The 5gδ level of LiH³⁺ at R = 2 bohr

An electron in ℝ³ has H = −½Δ − 3/r_A − 1/r_B in atomic units, with A and B fixed 2 apart. In ξ = (r_A+r_B)/2 and η = (r_B−r_A)/2, 5gδ has axial angular momentum m = 2, no node in ξ and 2 nodes in η. We enclose the 5gδ eigenvalue E.

Bounds are rounded outwards (lower ones down, upper ones up). Gaps and percentages come from the printed numbers, unless stated otherwise.

At R = 0 the level is the 5g state of charge 4, at −8/25. 3dδ, 4fδ and 5gδ never cross, so at large R they end at −1/2 (n = 3 on A), −9/32 (n = 4 on A) and −9/50 (n = 5 on A), 5gδ with parabolic numbers n₁ = 0, n₂ = 2. The united-atom series −8/25 − (64/144375)R² estimates −0.32177, without proof.

With E = −(1/2)p², 2r_Ar_B(H−E) splits into
X = −∂(ξ²−1)∂ + 4/(ξ²−1) + p²(ξ²−1) − 8ξ on ξ > 1 and Y = −∂(1−η²)∂ + 4/(1−η²) + p²(1−η²) − 4η on |η| < 1.
Let α be X's lowest eigenvalue, and β Y's third. Both grow with p, and they cancel at the p of 5gδ. So any p and λ with α ≥ λ ≥ −β prove E ≥ −(1/2)p², and the reverse inequalities prove the reverse.

For a lower bound take p = 0.805 and λ = −20.4, and put ν = 8/2p = 800/161 and x = 1.61(ξ−1). Expand in Laguerre functions, f = x e^(−x/2) Σ cₖLₖ⁽²⁾(x), whose squared norms go as the binomials C(k+2,2). X is the diagonal 3.22(k+3/2) − ν(ν−1) − 8, plus D†D with D = x d/dx + x/2 − 639/161, minus 3.22/(x+3.22). D†D is a sum of squares that link neighbouring k. The last term is −1 plus more squares, since f²x/(x+3.22) is the minimum of (f−d)² + xd²/3.22 over a second series d with coefficients dₖ. Dropping the squares that reach k ≥ 3 can only lower X + 20.4. It leaves a diagonal tail ≥ 6.16 and this form, exact in the proof and rounded here:
−3.491c₀² − 0.8144c₁² + 17.69c₂² + (2.969c₀ + 3c₁)² + 3(1.969c₁ + 4c₂)² + (c₀ − d₀)² + 3(c₁ − d₁)² + 6(c₂ − d₂)² + 0.9317(d₀ − d₁)² + 3.727(d₁ − d₂)².
Gaussian elimination, here and below on the exact form, gives the pivots 1.93 (d₀), 5.81 (c₀), 7.17 (d₁), 8.44 (c₁), 7.63 (d₂), 4.57 (c₂). Each negative one counts an eigenvalue under λ, and with no negative pivot, α ≥ −20.4.

On series Σ (2l+1)uₗPₗ⁽²⁾(η) of associated Legendre functions, Y − 20.4 has the form Σ C(l+2,4)[(2l+1)(l²+l−24.4)uₗ² + 4(l+3)(uₗ−uₗ₊₁)² + 0.648025(l+3)(l+4)(uₗ−uₗ₊₂)²/(2l+3)]. Dropping the squares that reach l ≥ 8 leaves a tail ≥ 47.6 and this symmetric 6×6 band matrix:
l | diagonal | to l+1 | to l+2 | pivot
2 | −69.22 | −20 | −2.777 | −69.2
3 | −278.9 | −120 | −15.12 | −273
4 | −1.737 | −420 | −49.49 | 50.4
5 | 3837 | −1120 | −125.6 | 447
6 | 19705 | −2520 | – | 14444
7 | 62370 | – | – | 61732
With 2 negative pivots, β ≥ 20.4 and E ≥ −(1/2)(0.805)² ≥ −0.3241.

For an upper bound keep every square, but set the coefficients with k ≥ 3 or l ≥ 8 to zero, which can only raise α and β. At p = 0.8, λ = −20.45 and ν = 5, X + 20.45 gives
−3.75c₀² − 1.65c₁² + 15.9c₂² + (3c₀ + 3c₁)² + 3(2c₁ + 4c₂)² + 6c₂² + (c₀ − d₀)² + 3(c₁ − d₁)² + 6(c₂ − d₂)² + 0.9375(d₀ − d₁)² + 3.75(d₁ − d₂)² + 9.375d₂²,
which is about −0.80 at (d₀, c₀, d₁, c₁, d₂, c₂) = (4, 9, −2, −6, 0, 2), so α < −20.45. Y − 20.45 gives Σ C(l+2,4)[(2l+1)(l²+l−24.45)uₗ² + 4(l+3)(uₗ−uₗ₊₁)² + 0.64(l+3)(l+4)(uₗ−uₗ₊₂)²/(2l+3)]:
l | diagonal | to l+1 | to l+2 | pivot
2 | −69.51 | −20 | −2.743 | −69.5
3 | −280.8 | −120 | −14.93 | −275
4 | −9.134 | −420 | −48.87 | 42.6
5 | 3816 | −1120 | −124.1 | −194
6 | 19928 | −2520 | – | 32972
7 | 67835 | – | – | 67846
With 3 negative pivots, β < 20.45 and E < −0.3200.

Keeping N Laguerre and L Legendre terms, and tuning p, gives these bounds on E. The spreads are the distances between the two bounds on α, and on β, at the true p.
N | L | α spread | β spread | lower | upper | gap/(−E) | time
0 | 0 | – | – | −0.473 | none | – | 6 ms
2 | 4 | 2 | 0.5 | −0.342 | −0.298 | 14% | 9 ms
3 | 6 | 0.1 | 0.0002 | −0.3223 | −0.3205 | 0.56% | 7 ms
4 | 6 | 6×10⁻⁷ | 0.0002 | −0.3216325 | −0.3216302 | 0.00072% | 7 ms
4 | 8 | 6×10⁻⁷ | 5×10⁻⁹ | −0.3216302256 | −0.3216302171 | 2.6×10⁻⁶% | 8 ms
The first row, with no squares, solves 6p + 4/p − 16/p² = −7. With long cuts but one whole group of squares omitted, the bound is −0.393 without 4(1−η) (22% too low), −0.369 without D†D (15% too low), −0.3315 without the differences of the dₖ (3.1% too low) and −0.3274 without p²(1−η²) (1.8% too low). The estimate −0.32177 was 0.043% too low.

Uncertified, the eigenfunctions of X and Y for 5gδ have ⟨ξ⟩ = 5.647, ⟨ξ²⟩ = 35.29, ⟨η⟩ = −0.021 and ⟨η²⟩ = 0.399. So ⟨1/r_A⟩ = (5.647 − 0.021)/(35.29 − 0.399) = 0.161, ⟨1/r_B⟩ = (5.647 + 0.021)/(35.29 − 0.399) = 0.162. Their unrounded values give ⟨−½Δ⟩ = 0.325 and, by the virial theorem, dE/dR = −0.0015.

Stretching LiH³⁺ in 5gδ, cuts that reach a gap of 0.01% before rounding give:
R | p | N | L | E
1 | 0.40 | 4 | 5 | [−0.32045, −0.32043]
2 | 0.80 | 4 | 6 | [−0.32164, −0.32163]
3 | 1.2 | 4 | 6 | [−0.32326, −0.32322]
5 | 2.0 | 4 | 7 | [−0.32513, −0.32510]
8 | 3.2 | 4 | 9 | [−0.31709, −0.31708]
15 | 5.5 | 4 | 11 | [−0.26822, −0.26820]
At R = 5 the level is below both its limits, so neither −8/25 nor −9/50 bounds it from below.